Whole electrons as constraints: triplet CP⁺ as its bond stretches, (6e, 7o)

The bond length is set to r = 1.62, 3.2, 4 and 5.2 Å. At each point H is the Coulomb Hamiltonian of 6 electrons in the 7 active orbitals of a ³A₂ CASSCF/cc-pVDZ solution, with 7 inner orbitals (5 a₁, 1 b₁, 1 b₂) kept full. The orbitals are instead those of ³B₁ at 1.62 Å. This finite model is defined by its integrals in double precision, and its lower bounds say nothing about the continuum.

The active orbitals are rotated to diagonalize their Löwdin population on one side of the bond, A (C), assigned to A if that exceeds ½, and made natural within each side. At 5.2 Å, A has orbitals 1, 2, 3 and 4 of these (C2v labels):
1 (a₁): C 2sσ
2 (a₁): C 2pσ
3 (b₁): C 2pπ
4 (b₂): C 2pπ
5 (b₁): P 3pπ
6 (b₂): P 3pπ
7 (a₁): P 3pσ

E(r) is H's lowest triplet eigenvalue, in millihartree (mEh) from −378.203 hartree, and the stretching energy is E(5.2 Å) − E(1.62 Å). Do the density-matrix lower bounds share out fractions of an electron, and what does it buy to forbid that?

Energy bounds are rounded outwards (lower ones down, upper ones up). The gaps and percentages that follow come from the printed numbers.

⟨H⟩ is linear in the one- and two-electron density matrices (the moments), so its minimum under conditions that every state obeys is a lower bound, here certified in interval arithmetic. The minimizing moments are called the optimum. With annihilators a, occupations n = a†a and their total N, ⟨B†B⟩ ≥ 0 for any linear combination B of monomials aa (D), a†a† (Q) or a†a (G). For aaa (T1) or a†aa (T2), the three-electron terms cancel in ⟨B†B + BB†⟩ ≥ 0. With S_z = S = 1, the sum rules are ⟨X(N↑ − 4)⟩ = ⟨X(N↓ − 2)⟩ = ⟨XS₊⟩ = 0 for X = 1 or a†a.

A count K, meaning a sum of occupations with integer coefficients, has integer eigenvalues, so ⟨(K − j)(K − j − 1)⟩ ≥ 0 for every whole j. This cut is linear in the moments. It says that if ⟨K⟩ has the fractional part f, then K's variance is at least f(1 − f), where G only asks for 0.

Full CI gives a numerically exact trial state Ψ, and a stretching energy of 165.843 mEh. Each lower bound below is followed by its gap to the trial energy, as a share of that. N_A counts the active electrons on A, and is listed by its mean and variance (rounded and uncertified). A ! marks a variance that no state could have.
r | E ≤ | N_A in Ψ | E ≥ by DQG | its N_A | E ≥ by DQG+T1+T2 | its N_A
1.62 Å | 0.227 | 3.481, 0.659 | −15.35 (9.4%) | 3.475, 0.603 | −0.957 (0.71%) | 3.479, 0.650
3.2 Å | 143.88 | 3.234, 0.192 | 108.3 (21%) | 3.388, 0.093 ! | 131.16 (7.7%) | 3.370, 0.107 !
4 Å | 162.13 | 3.034, 0.033 | 106.1 (34%) | 3.362, 0.009 ! | 128.9 (20%) | 3.378, 0.015 !
5.2 Å | 166.07 | 3.001, 0.001 | 100.0 (40%) | 3.375, 0.001 ! | 123.7 (26%) | 3.391, 0.004 !
So at 5.2 Å, DQG and DQG+T1+T2 share the charge between the sides as no state or mixture of states could.

At 5.2 Å, Ψ has the leading weights |2100111⟩ 0.952, |0120111⟩ 0.023, |0102111⟩ 0.023, |2200110⟩ 0.00081 (digits are occupations), and the mean occupations 1.91, 1.00, 0.05, 0.05, 1.00, 1.00, 1.00. The DQG optimum has 1.83, 0.87, 0.33, 0.33, 0.82, 0.82, 1.00. A search over coefficients 0 and ±1 now adds, at first one at a time, cuts that are violated by over 0.001 (n with no arrow counts both spins). Each line describes the optimum under the cuts above it, only the first few are shown, and a sum marked ≈ was taken before rounding. From DQG, each line's cut is the best of up to six tried, except an opening one for N_A.

From DQG, where E ≥ 100.0:
K = N_A = n₁ + n₂ + n₃ + n₄ has the mean 1.834 + 0.874 + 0.333 + 0.333 ≈ 3.375 and, from its terms' variances and covariances, the variance 0.298 + 0.114 + 0.275 + 0.275 + 2(−0.021 − 0.144 − 0.144 − 0.045 − 0.045 − 0.084) ≈ 0.001, below 0.375×0.625 = 0.234 (in Ψ, 3.001 and 0.001). Imposing ⟨(K − 3)(K − 4)⟩ ≥ 0 gives E ≥ 152.47, with 79% of the gap closed.
K = n₁ + n₃ + n₄ − n₅ − n₆ − n₇ has the mean −0.656 and the variance 0.118, below 0.344×0.656 = 0.226 (in Ψ, −0.999 and 0.001). Imposing ⟨K(K + 1)⟩ ≥ 0 gives E ≥ 152.86, with 80% of the gap closed so far.
K = n₁↓ + n₂↑ + n₃↑ + n₄↑ + n₅↑ + n₆↑ + n₇↑ − n₁↑ − n₂↓ − n₃↓ − n₄↓ has the mean 2.318 and the variance 0.120, below 0.318×0.682 = 0.217 (in Ψ, 2.250 and 0.187). Imposing ⟨(K − 2)(K − 3)⟩ ≥ 0 gives E ≥ 153.63, with 81% of the gap closed so far.

From DQG+T1+T2, where E ≥ 123.7:
K = N_A = n₁ + n₂ + n₃ + n₄ has the mean 3.391 and the variance 0.004, below 0.391×0.609 = 0.238 (in Ψ, 3.001 and 0.001). Imposing ⟨(K − 3)(K − 4)⟩ ≥ 0 gives E ≥ 163.89, with 95% of the gap closed.

At 3.2 Å, the orbitals are 1 [C 2sσ, a₁], 2 [C 2pσ, a₁], 3 [C 2pπ, b₁], 4 [C 2pπ, b₂], 5 [P 3pπ, b₁], 6 [P 3pπ, b₂] and 7 [P 3pσ, a₁], with the first 4 on A. Ψ has the leading weights |2100111⟩ 0.712, |2200110⟩ 0.206, |0120111⟩ 0.018, |0102111⟩ 0.018, and the mean occupations 1.91, 1.20, 0.06, 0.06, 0.99, 0.99, 0.79. The DQG optimum has 1.82, 0.95, 0.31, 0.31, 0.93, 0.93, 0.75.

From DQG, where E ≥ 108.3:
K = N_A = n₁ + n₂ + n₃ + n₄ has the mean 1.823 + 0.952 + 0.307 + 0.307 ≈ 3.388 and, from its terms' variances and covariances, the variance 0.301 + 0.208 + 0.271 + 0.271 + 2(0.020 − 0.159 − 0.159 − 0.072 − 0.072 − 0.037) ≈ 0.093, below 0.388×0.612 = 0.237 (in Ψ, 3.234 and 0.192). Imposing ⟨(K − 3)(K − 4)⟩ ≥ 0 gives E ≥ 123.90, with 44% of the gap closed.
K = n₁↓ + n₃↑ + n₄↑ has the mean 1.209 and the variance 0.112, below 0.209×0.791 = 0.165 (in Ψ, 1.031 and 0.032). Imposing ⟨(K − 1)(K − 2)⟩ ≥ 0 gives E ≥ 124.46, with 45% of the gap closed so far.
K = n₁ + n₃ + n₄ has the mean 2.281 and the variance 0.163, below 0.281×0.719 = 0.202 (in Ψ, 2.034 and 0.041). Imposing ⟨(K − 2)(K − 3)⟩ ≥ 0 gives E ≥ 124.73, with 46% of the gap closed so far.
K = n₁↓ + n₅↓ + n₆↓ − n₁↑ has the mean 0.119 and the variance 0.083, below 0.119×0.881 = 0.105 (in Ψ, 0.045 and 0.047). Imposing ⟨K(K − 1)⟩ ≥ 0 gives E ≥ 124.95, with 47% of the gap closed so far.

From DQG+T1+T2, where E ≥ 131.16:
K = N_A = n₁ + n₂ + n₃ + n₄ has the mean 3.370 and the variance 0.107, below 0.370×0.630 = 0.233 (in Ψ, 3.234 and 0.192). Imposing ⟨(K − 3)(K − 4)⟩ ≥ 0 gives E ≥ 139.31, with 64% of the gap closed.
K = n₅ + n₆ has the mean 1.9298 and the variance 0.0601, below 0.9298×0.0702 = 0.0653 (in Ψ, 1.9714 and 0.0281). Imposing ⟨(K − 1)(K − 2)⟩ ≥ 0 gives E ≥ 139.35, with 64% of the gap closed so far.

The lower bounds after up to 112 such cuts each (at most 12 a round), with the share of each gap that the cut for N_A alone closes, and that all of them close (– if the search found none violated by over 0.001 at the start, or there was no gap):
r | DQG and cuts | N_A alone | all cuts | DQG+T1+T2 and cuts | N_A alone | all cuts
1.62 Å | −15.30 (9.4%) | – | 0.3% | −0.957 (0.71%) | – | –
3.2 Å | 125.16 (11%) | 44% (E ≥ 123.90) | 47% | 139.35 (2.7%) | 64% (E ≥ 139.31) | 64%
4 Å | 148.42 (8.3%) | 73% (E ≥ 146.98) | 76% | 159.48 (1.6%) | 92% (E ≥ 159.45) | 92%
5.2 Å | 154.12 (7.2%) | 79% (E ≥ 152.47) | 82% | 163.89 (1.3%) | 95% (E ≥ 163.89) | 95%

At 5.2 Å, DQG with cuts (30 s, the whole search included) is tighter than DQG+T1+T2 without (5.6 s). In this orbital space the stretching energy is at least 100.0 − 0.227 = 99.773 mEh by DQG, and at least 163.89 − 0.227 = 163.663 by DQG+T1+T2 and cuts.